Lehmann's and Ritz's bounds from two functions for a Coulomb-plus-linear potential in three dimensions

(a) A particle in three dimensions has H = −∇² + V with V = r/2 − 4/r (ħ²/2m = 1). E₀ < E₁ < … are its levels among radial states. Enclose E₀ and E₁ with 2 × 2 matrices.
(b) As in (a), with V = r/2 − 6/r.

Bounds, including those on roots, are rounded outwards (lower ones down, upper ones up). Percentage gaps come from the rounded numbers as printed.

(a) Here ∇²ψ = ψ″ + 2ψ′/r, with weight r².

The Coulomb potential V₀ = −8/r has levels eₙ = −16/(n + 1)². Since
  r(V − V₀ − 14/5) = r²/2 − 14r/5 + 4 = (1/2)(r − 14/5)² + 2/25 ≥ 0
min–max gives E₂ ≥ −16/9 + 14/5 = 46/45 > 1.

Put K = H − 1, and take χ₁ = φ = e^(−r) and χ₂ = rφ. Then Kχ₁ = (r/2 − 2 − 2/r)φ and Kχ₂ = (r²/2 − 2r − 2/r)φ. Averaging over the normalized φ², ⟨rⁿ⁺¹⟩/⟨rⁿ⟩ = (n + 3)/2, so ⟨1/r²⟩ = 2, ⟨1/r⟩ = 1, ⟨r⟩ = 3/2, ⟨r²⟩ = 3, ⟨r³⟩ = 15/2 and ⟨r⁴⟩ = 45/2. Then
  A₁₁ = (χ₁, Kχ₁) = ⟨r/2 − 2 − 2/r⟩ = 3/4 − 2 − 2 = −13/4
  A₁₂ = (χ₁, Kχ₂) = ⟨r²/2 − 2r − 2/r⟩ = 3/2 − 3 − 2 = −7/2
  A₂₂ = (χ₂, Kχ₂) = ⟨r³/2 − 2r² − 2⟩ = 15/4 − 6 − 2 = −17/4
  B₁₁ = (Kχ₁, Kχ₁) = ⟨r²/4 − 2r + 2 + 8/r + 4/r²⟩ = 3/4 − 3 + 2 + 8 + 8 = 63/4
  B₁₂ = (Kχ₁, Kχ₂) = ⟨r³/4 − 2r² + 3r + 3 + 4/r + 4/r²⟩ = 15/8 − 6 + 9/2 + 3 + 4 + 8 = 123/8
  B₂₂ = (Kχ₂, Kχ₂) = ⟨r⁴/4 − 2r³ + 4r² − 2r + 8 + 4/r²⟩ = 45/8 − 15 + 12 − 3 + 8 + 8 = 125/8
and the overlaps are S = [[1, 3/2], [3/2, 3]]. A is negative definite, with determinant 25/16.

Write E = 1 − s. Ritz's det(A + sS) = 0 is 12s² − 56s + 25 = 0, with roots of at least 25/6 and 0.5. Lehmann's det(B + sA) = 0 is 100s² − 646s + 621 = 0, with roots of at most 5.29 and 1.18. The latter is Ritz's method for 1/K on the vectors Kχ, and gives lower bounds on E₀ and E₁, since K has no third negative level.

So −4.29 ≤ E₀ ≤ −3.16 and −0.18 ≤ E₁ ≤ 0.50, gaps of 29% and 17% of the numerical spacing. The uncertified numerical values are −3.635 and 0.252.

(b) The Coulomb potential V₀ = −8/r has levels eₙ = −16/(n + 1)². Since
  r(V − V₀ − 2) = r²/2 − 2r + 2 = (1/2)(r − 2)² ≥ 0
min–max gives E₂ ≥ −16/9 + 2 = 2/9.

Put K = H − 2/9, and take χ₁ = φ = e^(−3r/2) and χ₂ = rφ. Then Kχ₁ = (r/2 − 89/36 − 3/r)φ and Kχ₂ = (r²/2 − 89r/36 − 2/r)φ. Averaging over the normalized φ², ⟨rⁿ⁺¹⟩/⟨rⁿ⟩ = (n + 3)/3, so ⟨1/r²⟩ = 9/2, ⟨1/r⟩ = 3/2, ⟨r⟩ = 1, ⟨r²⟩ = 4/3, ⟨r³⟩ = 20/9 and ⟨r⁴⟩ = 40/9. Then
  A₁₁ = (χ₁, Kχ₁) = ⟨r/2 − 89/36 − 3/r⟩ = 1/2 − 89/36 − 9/2 = −233/36
  A₁₂ = (χ₁, Kχ₂) = ⟨r²/2 − 89r/36 − 2/r⟩ = 2/3 − 89/36 − 3 = −173/36
  A₂₂ = (χ₂, Kχ₂) = ⟨r³/2 − 89r²/36 − 2⟩ = 10/9 − 89/27 − 2 = −113/27
  B₁₁ = (Kχ₁, Kχ₁) = ⟨r²/4 − 89r/36 + 4033/1296 + 89/(6r) + 9/r²⟩ = 1/3 − 89/36 + 4033/1296 + 89/4 + 81/2 = 82585/1296
  B₁₂ = (Kχ₁, Kχ₂) = ⟨r³/4 − 89r²/36 + 5977r/1296 + 77/12 + 89/(18r) + 6/r²⟩ = 5/9 − 89/27 + 5977/1296 + 77/12 + 89/12 + 27 = 55345/1296
  B₂₂ = (Kχ₂, Kχ₂) = ⟨r⁴/4 − 89r³/36 + 7921r²/1296 − 2r + 89/9 + 4/r²⟩ = 10/9 − 445/81 + 7921/972 − 2 + 89/9 + 18 = 28825/972
and the overlaps are S = [[1, 1], [1, 4/3]]. A is negative definite, with determinant 15529/3888.

Write E = 2/9 − s. Ritz's det(A + sS) = 0 is 1296s² − 12456s + 15529 = 0, with roots of at least 293/36 and 53/36. Lehmann's det(B + sA) = 0 is 20125584s² − 242827560s + 332843425 = 0, with roots of at most 10.489 and 1.577.

So −10.267 ≤ E₀ ≤ −7.916 and −1.355 ≤ E₁ ≤ −1.250, gaps of 32% and 1.4% of the numerical spacing. The uncertified numerical values are −8.7522 and −1.3235.